An off-centre donor in a flat parabolic wire and a perpendicular magnetic field

The confinement has ω_x = 0.25, and B = 1 lies along z. In effective atomic units and without spin, H = ½(p + A)² + 0.03125(x − 2)² − 1/r, with A = (0, x). Enclose E, the lowest level, in the 2D continuum.

Bounds, including intermediate ones, are rounded outwards (lower ones down, upper ones up). Gaps and percentages come from the printed numbers.

Expanded, H = H₀ − 1/r with H₀ = ½p² + 0.53125x² − 0.125x + x p_y + 0.125. Its normal modes have Ω⁴ − 1.0625Ω² = 0, or Ω = 0 and 1.0308. So its spectrum starts at E₀ ≈ 0.5154.

By the diamagnetic inequality, 0.499(p + A)² − 1/r ≥ −2/0.998. The rest of H is at least 0.005, so E ≥ −2.000. Giving 0.027p² to the attraction puts its level n = 1/2 at −2/0.054. Then H₀ − 0.027p² has Ω⁴ − 1.0051Ω² = 0, or Ω = 0 and 1.003; and a classical minimum of −54/41, so it's at least −0.816. Together, E ≥ −37.854. From above, the trial function e^(−λr) with n, m = 1/2, 0 has ⟨H⟩ = 0.5λ² − 2λ + 0.125 + (51/128)/λ², and λ = 2.1 gives E ≤ −1.779.

To prove E ≥ ε, show that H − ε has no negative eigenvalue. For a share t of the kinetic energy, write H − ε = [t(p² + λ²)/2 − 1/r] + W. The bracket is diagonal in the Sturmians, which are Coulomb functions with the common exponent λ and ⟨1/r⟩ = 1. Its entries are tλn − 1, with n = radial nodes + |m| + ½, so only the first few are negative. If W ≥ 0, then W ≥ WP(PWP)⁻¹PW for any projector P (Aronszajn), and with P on a few Sturmians that leaves a finite matrix. For one function φ, with w = ⟨s, Wφ⟩ on each Sturmian s, the determinant changes sign, so that one negative eigenvalue is lifted, if ⟨φ, Wφ⟩ + Σw²/(tλn − 1) < 0. Sturmians left out of a table have w = 0.

Take t = 0.051, λ = 20 and ε = −11.6. Then H₀ − 0.0255p² has Ω⁴ − 1.00831Ω² = 0, or Ω = 0 and 1.00415; and a classical minimum of −102/133, so it's at least −0.26485. That is at least ε + tλ²/2 = −1.4, so W ≥ 0. For the single Sturmian φ with n, m = 1/2, 0,
  Wφ = [9.49/r − 188.275 + 0.53125x² − 0.125x + x p_y]φ.
The table has each operator's element between s and φ at λ = 1. By scaling, w is their sum with the weights −188.275/20 ≈ −9.4138, 0.53125/20³ ≈ 6.6406e-5, −0.125/20² = −0.0003125 and 1/20 = 0.05, plus 9.49 for s = φ.
s (n, m) | overlap | x² | x | x p_y | w | tλn − 1 | w²/(tλn − 1)
1/2, 0 | 1/2 | 3/8 | 0 | 0 | 4.783 | −0.49 | −46.69
3/2, 0 | −1/2 | −9/8 | 0 | 0 | 4.707 | 0.53 | 41.80
3/2, 1 | 0 | 0 | 3√2/8 | 0 | −1.657e-4 | 0.53 | 5.2e-8
3/2, −1 | 0 | 0 | 3√2/8 | 0 | −1.657e-4 | 0.53 | 5.2e-8
5/2, 0 | 0 | 9/8 | 0 | 0 | 7.471e-5 | 1.55 | 3.6e-9
5/2, 1 | 0 | 0 | −√6/8 | 0 | 9.568e-5 | 1.55 | 5.9e-9
5/2, −1 | 0 | 0 | −√6/8 | 0 | 9.568e-5 | 1.55 | 5.9e-9
5/2, 2 | 0 | 5√6/16 | 0 | √6/8 | 0.01536 | 1.55 | 1.5e-4
5/2, −2 | 0 | 5√6/16 | 0 | −√6/8 | −0.01526 | 1.55 | 1.5e-4
7/2, 0 | 0 | −3/8 | 0 | 0 | −2.490e-5 | 2.57 | 2.4e-10
7/2, 2 | 0 | −√30/16 | 0 | 0 | −2.273e-5 | 2.57 | 2.0e-10
7/2, −2 | 0 | −√30/16 | 0 | 0 | −2.273e-5 | 2.57 | 2.0e-10
The last column and ⟨φ, Wφ⟩ = 4.783 add up to −0.11 < 0. That lifts the bracket's only negative entry, so E ≥ −11.6.

A mixture φ = Σ c·s does better, at t = 0.047, λ = 15 and ε = −6.1. Then H₀ − 0.0235p² has Ω⁴ − 1.012563Ω² = 0, or Ω = 0 and 1.006262; and a classical minimum of −94/201, so it's at least 0.035469. That covers ε + tλ²/2 = −0.8125. With ⟨X⟩ for ⟨s, Xφ⟩ at λ = 15,
  w = ⟨s, Wφ⟩ = 14.295·n·c − 106.275⟨1⟩ + 0.53125⟨x²⟩ − 0.125⟨x⟩ + ⟨x p_y⟩.
s (n, m) | c | ⟨1⟩ | ⟨x²⟩ | ⟨x⟩ | ⟨x p_y⟩ | w | tλn − 1 | w²/(tλn − 1)
1/2, 0 | 10 | 0.43333 | 0.0021111 | 0 | 0 | 25.424 | −0.6475 | −998.27
3/2, 0 | −3 | −0.633333 | −0.00766667 | 0 | 0 | 2.9759 | 0.0575 | 154.02
3/2, 1 | 0 | 0 | 0 | 0.044783 | 0 | −0.0055979 | 0.0575 | 5.45e-4
3/2, −1 | 0 | 0 | 0 | 0.044783 | 0 | −0.0055979 | 0.0575 | 5.45e-4
5/2, 0 | 0 | 0.20000 | 0.010333 | 0 | 0 | −21.250 | 0.7625 | 592.21
5/2, 1 | 0 | 0 | 0 | −0.042186 | 0 | 0.0052733 | 0.7625 | 3.65e-5
5/2, −1 | 0 | 0 | 0 | −0.042186 | 0 | 0.0052733 | 0.7625 | 3.65e-5
5/2, 2 | 0 | 0 | 0.0056701 | 0 | 0.32660 | 0.32961 | 0.7625 | 0.142
5/2, −2 | 0 | 0 | 0.0056701 | 0 | −0.32660 | −0.32359 | 0.7625 | 0.137
7/2, 0 | 0 | 0 | −0.0061111 | 0 | 0 | −0.0032465 | 1.4675 | 7.18e-6
7/2, 1 | 0 | 0 | 0 | 0.011547 | 0 | −0.0014434 | 1.4675 | 1.42e-6
7/2, −1 | 0 | 0 | 0 | 0.011547 | 0 | −0.0014434 | 1.4675 | 1.42e-6
7/2, 2 | 0 | 0 | −0.0043615 | 0 | −0.13693 | −0.13925 | 1.4675 | 0.0132
7/2, −2 | 0 | 0 | −0.0043615 | 0 | 0.13693 | 0.13461 | 1.4675 | 0.0123
9/2, 0 | 0 | 0 | 0.00133333 | 0 | 0 | 7.0833e-4 | 2.1725 | 2.31e-7
9/2, 2 | 0 | 0 | 0.0010541 | 0 | 0 | 5.5999e-4 | 2.1725 | 1.44e-7
9/2, −2 | 0 | 0 | 0.0010541 | 0 | 0 | 5.5999e-4 | 2.1725 | 1.44e-7
Here Σ cw = 245.3 and the last column sums to −251.7. Their total is negative, so E ≥ −6.1.

Now P takes all Sturmians with n ≤ N. The upper bound is Rayleigh–Ritz's in the same shells, with its own λ, and both are checked in interval arithmetic.
N | functions | λ | t | lower | upper | gap/binding | seconds, given λ
1/2 | 1 | 20 | 0.051 | −11.5 | −1.77 | 4.2 | 0.01
3/2 | 4 | 15 | 0.047 | −5.8 | −1.78 | 1.7 | 0.01
5/2 | 9 | 12 | 0.047 | −3.5 | −1.82 | 0.72 | 0.01
9/2 | 25 | 4 | 0.055 | −1.886 | −1.8256 | 0.026 | 0.02
13/2 | 49 | 3 | 0.054 | −1.8275 | −1.82585 | 7.0e-4 | 0.02
19/2 | 100 | 4 | 0.054 | −1.825899 | −1.8258759 | 9.9e-6 | 0.03
27/2 | 196 | 4 | 0.054 | −1.82587690 | −1.82587669 | 9.0e-8 | 0.07
With E₀ ≈ 0.515388203, the binding energy obeys 2.34126489 ≤ E₀ − E ≤ 2.34126511, and relative gaps use its lower end. The earlier lower bounds fall short of the best upper one by 7.4% (diamagnetic inequality), 1540% (shared kinetic energy), 417% (one-function projection) and 183% (mixture).

Perturbation theory from −2 adds 115/512 at first order, and −0.01096 (|m| = 0), −0.001282 (|m| = 1) and −0.05273 (|m| = 2) at second order. Its total, −1.8404, is below the best lower bound by 0.62% of the binding energy.

Keeping only the lowest angular momenta, at N = 13/2 and the same λ, with t searched afresh:
max abs(m) | its weight in ψ at N = 27/2 (uncertified) | lower | upper
0 | 0.9889 | none found | −1.78
1 | 4.5e-4 | none found | −1.78
2 | 0.0103 | none found | −1.82
3 | 2.5e-5 | none found | −1.82
4 | 2.3e-4 | none found | −1.82

The best Ritz function's moments (uncertified), with the first trial's in brackets, are ⟨1/r⟩ ≈ 4.09 (4.20), ⟨x²⟩ ≈ 0.171 (0.170), ⟨y²⟩ ≈ 0.172 (0.170), ⟨x⟩ ≈ 0.0171 (0) and ⟨L_z⟩ ≈ 3.02e-4 (0).

Varying a factor on the confining frequencies:
factor | E₀ | binding at least | at most
0.7 | 0.5076 | 2.3991 | 2.3992
1 | 0.5154 | 2.3412 | 2.3413
1.4 | 0.5297 | 2.2334 | 2.2335

The lowest level of H + gx is concave in g, and its slope is the mean ⟨x⟩. So the chords between lower bounds at ±g and E ≤ −1.82587669 enclose that mean.
g | lower at g | lower at −g | mean ≥ | ≤
0.04 | −1.82530251 | −1.82667235 | 0.0143 | 0.0199
0.004 | −1.82580954 | −1.82594646 | 0.01678 | 0.01745
0.0004 | −1.82587006 | −1.82588375 | 0.0165 | 0.0177